Umbrella motion of chlorodifluoroborane

Let x measure the pyramidal distortion at B in chlorodifluoroborane (SMILES FB(F)Cl), as mass-weighted distance from planarity along a relaxed path, in units of 1.1 √u Å. In cm⁻¹, on the whole line,

H = −13.9 d²/dx² + V, V = 6620x² − 270x⁴ + 40x⁶.

V was fitted to MP2/def2-TZVPP energies for |x| ≤ 1.3 (rms error 1 cm⁻¹); the rounded numbers define H. Bound the lowest even and odd levels, E₀ and E₁, and their difference δ. All claims are about this model, not about experiment.

Bounds, including derived ones and any figure marked "at most", are rounded outwards (lower ones down, upper ones up). Widths, ratios and the percentage come from the printed numbers.

V has a single minimum, at x = 0, with harmonic quantum 606.7. A tangent to V as a function of x² is an oscillator that lies under it:

V ≈ −0.09 + 6164.4x² + (0.008 + 40x²)(x² − 3.3751)².

Dropping the last term gives E₀ ≥ 292.6, from −0.09 + √(13.9·6164.4). That falls short of the best upper bound below by 3.4% of the zero-point energy, 302.9. The tangent at x² = 3.376 gives E₁ ≥ 877.2, from −0.91 + 3√(13.9·6164.65).

Bazley and Fox keep part of what was dropped: R² ≥ RPR for any projector P. For that take

V = −2626.56 + 6792.8x² + (114 + 40x²)(x² − 4.8)².

Its oscillator has states |n⟩ at −2626.56 + 307.278(2n + 1), and R = x² − 4.8 has ⟨n|R|n⟩ = 0.02262(2n + 1) − 4.8 and ⟨n + 2|R|n⟩ = 0.02262√((n + 1)(n + 2)). The rest of V is 114R² + 40(xR)². With P on the first N states of a given parity (in the last square, on x times those), only finitely many levels move. For N = 1, R|0⟩ = −4.777|0⟩ + 0.03199|2⟩ and xR|1⟩ = −0.7117|0⟩ − 0.992|2⟩ + 0.01666|4⟩, so the even block is

[302.8, 10.8, −0.5; 10.8, −1050.7, −0.7; −0.5, −0.7, 139.0],

with lowest eigenvalue at least −1051; the first unmoved even level is 1368. The smaller of the two bounds E₀, and is still below the tangent bound. Upper ends in the table are Ritz values in the same N + 2 states.

N | E₀ | E₁ | δ | width/final δ | time
1 | [−1051, 303] | [−438, 908] | [−741, 1959] | 4.5 | 8 ms
2 | [213, 303] | [825, 908] | [522, 695] | 0.29 | 9 ms
3 | [302.92539511, 302.92539532] | [907.9484316, 907.9484329] | [605.02303, 605.02304] | 1.7×10⁻⁸ | 10 ms
4 | [302.925395319, 302.925395320] | [907.948432850, 907.948432852] | [605.02303, 605.02304] | 1.7×10⁻⁸ | 9 ms

The two brackets separate at N = 2. At N = 2 the lower bound on E₀ is off by at most 90 and the upper one by at most 0.075. The last row also gives E₂ in [1511.3391, 1511.3392] and E₃ in [2113.1448, 2113.1449]. So the fundamental of chlorodifluoroborane is 0.9972 times the harmonic one, and the next spacing, in [603.39066, 603.39077], is provably smaller than δ.

With the same V and other masses, and R chosen afresh for each:

change | kinetic coefficient | N | E₀ | δ | lower end/605.02303
half the mass | 27.8 | 4 | [428.160, 428.161] | [854.68, 854.69] | 1.41
a quarter of the mass | 55.6 | 4 | [605.036, 605.037] | [1206.8, 1206.9] | 1.99

Gaps and ratios use the printed bounds unless stated. Intermediate decimals and uncertified values are each rounded from full precision. The final bounds are the row N = 4, and the worked block is the row N = 1.